Bosons with three-body repulsion on the strained honeycomb lattice at filling 1/2

Each site of the infinite strained honeycomb lattice (zigzag chains, joined by vertical bonds) holds any number of bosons, n = b†b. A site has 2 zigzag bonds and 1 vertical bond.
H = −Σ_zigzag K_ij − ½ Σ_vertical K_ij + Σ u_i, with K_ij = b_i†b_j + h.c. and u = (20/3)n(n − 1)(n − 2).
Bound e, the lowest energy per site at mean density ⟨n⟩ = 1/2.

Bounds and percentage ranges are rounded outwards (lower ends down, upper ends up). Gaps and other percentages come from the printed numbers.

Anderson's bound writes H as a sum of overlapping cluster Hamiltonians h, each at least its lowest level. A chemical potential handles the density: replacing u by v = u + 2.5n shifts e by 1.25. Each h conserves N = Σ n, so small N can be diagonalized (levels at or near the minimum are rounded down, to certified floors). For the tail of large N, h is bounded by a sum of one-site floors, since ±K_ij ≤ n_i + n_j.
A zigzag bond has h = −K₁₂ + 0.4(v₁ + v₂). On |1, 1⟩, |2, 0⟩ (symmetrized) it is [2, −2; −2, 2]. For N = 0…2 the lowest levels are 0, −0.0001, −0.0001. For whole n the floor is (8/3)n³ − 8n² + (16/3)n ≥ 0 on each end, so h ≥ 0 for all N.
A vertical bond has 1/2 times the h of a zigzag bond.
So e ≥ −1.25 − 0.0001 + 1/2 × (−0.0001) ≥ −1.251.

Trial states bound e from above. The best Gutzwiller product of one-site states that was found has probabilities P(0), P(1), … ≈ 0.577, 0.347, 0.076, <0.001, … with |⟨b⟩| = 0.69. From its unrounded amplitudes, on-site energy 0.012 and hopping −1.174 give e ≤ −1.162. Products of clusters of 2 sites, holding 1/2 of the zigzag bonds, give −1.170. Those of 4 sites, holding 3/4 of the zigzag bonds, give −1.176.

In the table, a cluster's bonds first have equal weights within a class, each with its share of its ends. Then each u, n and bond gets its own weight. The chemical potential is optimized for every entry. Sectors up to the listed N are certified one by one, on symmetric states, which hold the lowest level by Perron–Frobenius. A star is all the bonds at one site. A double star is a bond and every bond that touches it. A ball of radius 2 has the sites within two steps of one, and their bonds. An asterisk means that the tail's floor is reached, so a higher N could do better. Gaps from the reweighted bounds to −1.176 are relative to T = 1.18, the size of the hopping energy in the cluster product.
clusters | sites | N ≤ | states in the largest sector | e ≥ (equal) | e ≥ (reweighted) | gap | seconds
bonds | 2, 2 | 24 | 13 | −1.251 | −1.251 | 6.4% | 0.2
stars | 4 | 9 | 125 | −1.251 | −1.251 | 6.4% | 0.3
double stars | 6, 6 | 12 | 3108 | −1.228 | −1.225 | 4.2% | 3
hexagons | 6 | 12 | 1596 | −1.228 | −1.228 | 4.4% | 0.7
balls of radius 2 | 10 | 12 | 94226 | −1.251* | −1.251* | 6.4% | 50

Once averaged over the lattice's symmetries, a state has the same ⟨n⟩, ⟨u⟩ and ⟨K⟩ throughout each class, and reweighting exploits that. The optimum of the equally weighted double stars has these uncertified averages:
part | averages | its best share of the class's u or K
α: 2 sites of degree 3 | ⟨n⟩ = 0.50, ⟨u⟩ = 0.004 | 0.67
β: 2 sites of degree 1 | ⟨n⟩ = 0.50, ⟨u⟩ = 0.003 | 0.09
γ: 2 sites of degree 1 | ⟨n⟩ = 0.51, ⟨u⟩ = 0.002 | 0.18
1 zigzag bond α–α | ⟨K⟩ = 0.97 | 0.46
2 vertical bonds α–β | ⟨K⟩ = 0.98 | 0.92
2 zigzag bonds α–γ | ⟨K⟩ = 0.99 | 0.49
δ: 2 sites of degree 3 | ⟨n⟩ = 0.50, ⟨u⟩ = 0.003 | 0.04
ε: 4 sites of degree 1 | ⟨n⟩ = 0.50, ⟨u⟩ = 0.002 | 0.02
4 zigzag bonds δ–ε | ⟨K⟩ = 0.99 | 0.05
1 vertical bond δ–δ | ⟨K⟩ = 0.94 | 0.08
After reweighting, ⟨u⟩ = 0.003 on sites, ⟨K⟩ = 0.98 on zigzag bonds and ⟨K⟩ = 0.98 on vertical bonds. Leaving the weights of n, of u or of the bonds unoptimized gives −1.227, −1.225 or −1.228. With all weights free, also making equivalent sites agree on every P(n) up to n = 4 adds nothing visible. Thus −1.225 ≤ e ≤ −1.176, and the Gutzwiller bound is too high by 1.1% to 5.4% of T.

With the hopping scaled by s, using reweighted double stars:
s | e ≥ | Gutzwiller e ≤ | its largest |⟨b⟩|
1/4 | −0.306 | −0.288 | 0.68
1/2 | −0.612 | −0.577 | 0.68
3/4 | −0.918 | −0.869 | 0.68
5/4 | −1.532 | −1.456 | 0.69
3/2 | −1.840 | −1.751 | 0.69
2 | −2.455 | −2.345 | 0.69
As e is concave in s, the true hopping energy at s = 1 is at least (−2.455 + 1.176)/1 = −1.279 and at most (−1.176 + 0.306)/0.75 = −1.16.